The zero-point energy of springs on a graph of six sites and nine bonds

Each site has a position x and a momentum p = −i∂/∂x. Enclose the lowest eigenvalue E₀ of
  2H = Σ pᵢ² + 2x₁² + 4x₂² + 4x₃² + 4x₄² + 4x₅² + 4x₆² + (x₁ − x₂)² + (x₁ − x₃)² + 3(x₂ − x₄)² + 3(x₂ − x₅)² + 3(x₃ − x₄)² + 3(x₃ − x₅)² + 3(x₄ − x₅)² + (x₄ − x₆)² + (x₅ − x₆)²

Bounds are rounded outwards (lower ones down, upper ones up), and the rounded matrix W has its diagonal lowered where the proof needs it. Percentages come from the rounded numbers as printed.

The potential is xᵀKx/2, with K = [[4, −1, −1, 0, 0, 0], [−1, 11, 0, −3, −3, 0], [−1, 0, 11, −3, −3, 0], [0, −3, −3, 14, −3, −1], [0, −3, −3, −3, 14, −1], [0, 0, 0, −1, −1, 6]]. Dropping the springs gives E₀ ≥ 5 + √2/2 ≥ 5.7071, and a product of Gaussians gives E₀ ≤ ½Σ√Kᵢᵢ = 1 + √6/2 + √11 + √14 ≤ 9.2831. The exact answer is ½ tr √K, so let W be a rounded, symmetric √K. With A = ∇ + Wx and R = K − W², 2H = A†·A + ΣWᵢᵢ + xᵀRx. If R is diagonally dominant then R ⪰ 0, and ½ tr W is a lower bound. The energy of the state exp(−xᵀWx/2) exceeds that by ¼ tr(RW⁻¹), which is at most (tr R)/(4w) if W ⪰ w > 0.

Keeping only the diagonal and the bonds, take W = [[1.8, −0.2, −0.2, 0, 0, 0], [−0.2, 3, 0, −0.5, −0.5, 0], [−0.2, 0, 3, −0.5, −0.5, 0], [0, −0.5, −0.5, 3.5, −0.5, −0.2], [0, −0.5, −0.5, −0.5, 3.5, −0.2], [0, 0, 0, −0.2, −0.2, 2.3]].
Then R = [[0.68, −0.04, −0.04, −0.2, −0.2, 0], [−0.04, 1.46, −0.54, 0, 0, −0.2], [−0.04, −0.54, 1.46, 0, 0, −0.2], [−0.2, 0, 0, 0.96, −0.04, 0.06], [−0.2, 0, 0, −0.04, 0.96, 0.06], [0, −0.2, −0.2, 0.06, 0.06, 0.63]], whose diagonal dominates by 0.2, 0.68, 0.68, 0.66, 0.66, 0.11. So E₀ ≥ 8.55. Gershgorin's discs give w = 1.4, and E₀ ≤ 8.55 + 6.15/(4·1.4) = 5403/560 ≤ 9.6483, which does not improve on the earlier upper bound.

Take W = [[1.9, −0.2, −0.2, −0.05, −0.05, 0], [−0.2, 3.15, −0.1, −0.5, −0.5, −0.05], [−0.2, −0.1, 3.15, −0.5, −0.5, −0.05], [−0.05, −0.5, −0.5, 3.55, −0.5, −0.2], [−0.05, −0.5, −0.5, −0.5, 3.55, −0.2], [0, −0.05, −0.05, −0.2, −0.2, 2.35]].
Then R = [[0.305, −0.06, −0.06, 0.0475, 0.0475, −0.04], [−0.06, 0.525, 0.0875, 0.03, 0.03, 0.07], [−0.06, 0.0875, 0.525, 0.03, 0.03, 0.07], [0.0475, 0.03, 0.03, 0.605, 0.0075, 0.03], [0.0475, 0.03, 0.03, 0.0075, 0.605, 0.03], [−0.04, 0.07, 0.07, 0.03, 0.03, 0.3925]], whose diagonal dominates by 0.05, 0.2475, 0.2475, 0.46, 0.46, 0.1525. So E₀ ≥ 8.825. Gershgorin's discs give w = 1.4, and E₀ ≤ 8.825 + 2.9575/(4·1.4) = 2993/320 ≤ 9.3532, which does not improve on the earlier upper bound.

Hence 8.825 ≤ E₀ ≤ 9.2831, a gap of 13% of the upper bound on what the springs add (9.2831 − 5.7071 = 3.576). Numerically (uncertified) E₀ ≈ 9.0918, so the lower bound has 58% of the slack.